Overlapping pair projectors on the complete bipartite graph of 3 + 3 sites

Each site has d states, and Pᵢⱼ projects two sites on the pair state (i,j) = Σₖ|kk⟩/√d. Enclose the lowest eigenvalue E₀ of
  (a) H = −P₁₄ − P₁₅ − P₁₆ − P₂₄ − P₂₅ − P₂₆ − P₃₄ − P₃₅ − P₃₆, with d = 3
  (b) H = −P₁₄ − 4P₁₅ − P₁₆ − P₂₄ − 4P₂₅ − P₂₆ − 4P₃₄ − P₃₅ − 4P₃₆, with d = 4
  (c) H = −3P₁₄ − 2P₁₅ − 2P₁₆ − 3P₂₄ − 2P₂₅ − 2P₂₆ − 3P₃₄ − 2P₃₅ − 2P₃₆, with d = 4

Bounds, including intermediate ones, are rounded outwards (lower ones down, upper ones up). Percentages come from the rounded numbers as printed.

(a) Giving each term its own lowest eigenvalue, E₀ ≥ −9. Two projectors that share a site obey PP′P = P/d², so their ranges overlap by 1/d. Divide each bond's coupling into weights w for its two ends. Around one site, Σ wP is then at most the top eigenvalue of the Gram matrix with diagonal w and other entries √(ww′)/d. That matrix is diagonal plus rank one, so a number λ, no less than any w, is at least that eigenvalue if Σ w/(dλ − (d − 1)w) ≤ 1. Split −H into the left sides of
  (1/2)P₁₄ + (1/2)P₁₅ + (1/2)P₁₆ ≤ 5/6, as 0.5/1.5 + 0.5/1.5 + 0.5/1.5 = 1
  (1/2)P₂₄ + (1/2)P₂₅ + (1/2)P₂₆ ≤ 5/6, as 0.5/1.5 + 0.5/1.5 + 0.5/1.5 = 1
  (1/2)P₃₄ + (1/2)P₃₅ + (1/2)P₃₆ ≤ 5/6, as 0.5/1.5 + 0.5/1.5 + 0.5/1.5 = 1
  (1/2)P₁₄ + (1/2)P₂₄ + (1/2)P₃₄ ≤ 5/6, as 0.5/1.5 + 0.5/1.5 + 0.5/1.5 = 1
  (1/2)P₁₅ + (1/2)P₂₅ + (1/2)P₃₅ ≤ 5/6, as 0.5/1.5 + 0.5/1.5 + 0.5/1.5 = 1
  (1/2)P₁₆ + (1/2)P₂₆ + (1/2)P₃₆ ≤ 5/6, as 0.5/1.5 + 0.5/1.5 + 0.5/1.5 = 1
So E₀ ≥ −5.

For an upper bound, take a + b + c with a = (1,4)(2,5)(3,6), b = (1,5)(2,6)(3,4), c = (1,6)(2,4)(3,5). Two such products, drawn together, form loops, and overlap by d^(loops − pairs). Pᵢⱼ multiplies that by 1 if i and j are an odd number of steps apart on a loop, by 1/d if an even number, and by 1/d² if on different loops. So
  ⟨a|H|a⟩ = −(3 + 6/9) = −11/3
  ⟨a|b⟩ = 1/9, ⟨a|H|b⟩ = −(1/9)(9) = −1
  ⟨a|c⟩ = 1/9, ⟨a|H|c⟩ = −(1/9)(9) = −1
  ⟨b|H|b⟩ = −(3 + 6/9) = −11/3
  ⟨b|c⟩ = 1/9, ⟨b|H|c⟩ = −(1/9)(9) = −1
  ⟨c|H|c⟩ = −(3 + 6/9) = −11/3
and ⟨H⟩ = [−11/3 + 2·(−1) + 2·(−1) − 11/3 + 2·(−1) − 11/3]/[1 + 2·(1/9) + 2·(1/9) + 1 + 2·(1/9) + 1] = −51/11 ≤ −4.6363.

Hence −5 ≤ E₀ ≤ −4.6363, a gap of 10% of the trial energy's depth below the spectrum's mean (at −1). Numerically (uncertified) E₀ ≈ −5.0000, so the upper bound has all of the slack.

(b) Term by term, E₀ ≥ −21. Split −H into the left sides of
  (1/2)P₁₄ + (1/2)P₁₅ + (1/2)P₁₆ ≤ 0.75, as 0.5/1.5 + 0.5/1.5 + 0.5/1.5 = 1
  (1/2)P₂₄ + (1/2)P₂₅ + (1/2)P₂₆ ≤ 0.75, as 0.5/1.5 + 0.5/1.5 + 0.5/1.5 = 1
  (7/2)P₃₄ + (1/2)P₃₅ + (7/2)P₃₆ ≤ 4.44, as 3.5/7.26 + 0.5/16.26 + 3.5/7.26 ≤ 0.9950
  (1/2)P₁₄ + (1/2)P₂₄ + (1/2)P₃₄ ≤ 0.75, as 0.5/1.5 + 0.5/1.5 + 0.5/1.5 = 1
  (7/2)P₁₅ + (7/2)P₂₅ + (1/2)P₃₅ ≤ 4.44, as 3.5/7.26 + 3.5/7.26 + 0.5/16.26 ≤ 0.9950
  (1/2)P₁₆ + (1/2)P₂₆ + (1/2)P₃₆ ≤ 0.75, as 0.5/1.5 + 0.5/1.5 + 0.5/1.5 = 1
So E₀ ≥ −11.88.

For an upper bound, take a + b + c with a = (1,4)(2,5)(3,6), b = (1,5)(2,4)(3,6), c = (1,5)(2,6)(3,4). So
  ⟨a|H|a⟩ = −(9 + 12/16) = −39/4
  ⟨a|b⟩ = 1/4, ⟨a|H|b⟩ = −(1/4)(14 + 7/16) = −231/64
  ⟨a|c⟩ = 1/16, ⟨a|H|c⟩ = −(1/16)(21) = −21/16
  ⟨b|H|b⟩ = −(9 + 12/16) = −39/4
  ⟨b|c⟩ = 1/4, ⟨b|H|c⟩ = −(1/4)(14 + 7/16) = −231/64
  ⟨c|H|c⟩ = −(9 + 12/16) = −39/4
and ⟨H⟩ = [−39/4 + 2·(−231/64) + 2·(−21/16) − 39/4 + 2·(−231/64) − 39/4]/[1 + 2·(1/4) + 2·(1/16) + 1 + 2·(1/4) + 1] = −247/22 ≤ −11.2272.

Hence −11.88 ≤ E₀ ≤ −11.2272, a gap of 6.6% of the trial energy's depth below the spectrum's mean (at −21/16). Numerically E₀ ≈ −11.7426, so the upper bound has 79% of the slack.

(c) Term by term, E₀ ≥ −21. Split −H into the left sides of
  P₁₄ + P₁₅ + P₁₆ ≤ 1.5, as 1/3 + 1/3 + 1/3 = 1
  P₂₄ + P₂₅ + P₂₆ ≤ 1.5, as 1/3 + 1/3 + 1/3 = 1
  P₃₄ + P₃₅ + P₃₆ ≤ 1.5, as 1/3 + 1/3 + 1/3 = 1
  2P₁₄ + 2P₂₄ + 2P₃₄ ≤ 3, as 2/6 + 2/6 + 2/6 = 1
  P₁₅ + P₂₅ + P₃₅ ≤ 1.5, as 1/3 + 1/3 + 1/3 = 1
  P₁₆ + P₂₆ + P₃₆ ≤ 1.5, as 1/3 + 1/3 + 1/3 = 1
So E₀ ≥ −21/2 = −10.5.

For an upper bound, take a + b + c with a = (1,4)(2,5)(3,6), b = (1,5)(2,4)(3,6), c = (1,5)(2,6)(3,4). So
  ⟨a|H|a⟩ = −(7 + 14/16) = −63/8
  ⟨a|b⟩ = 1/4, ⟨a|H|b⟩ = −(1/4)(12 + 9/16) = −201/64
  ⟨a|c⟩ = 1/16, ⟨a|H|c⟩ = −(1/16)(21) = −21/16
  ⟨b|H|b⟩ = −(7 + 14/16) = −63/8
  ⟨b|c⟩ = 1/4, ⟨b|H|c⟩ = −(1/4)(12 + 9/16) = −201/64
  ⟨c|H|c⟩ = −(7 + 14/16) = −63/8
and ⟨H⟩ = [−63/8 + 2·(−201/64) + 2·(−21/16) − 63/8 + 2·(−201/64) − 63/8]/[1 + 2·(1/4) + 2·(1/16) + 1 + 2·(1/4) + 1] = −207/22 ≤ −9.4090.

Hence −10.5 ≤ E₀ ≤ −9.4090, a gap of 13% of the trial energy's depth below the spectrum's mean (at −21/16). Numerically E₀ ≈ −10.5000, so the upper bound has all of the slack.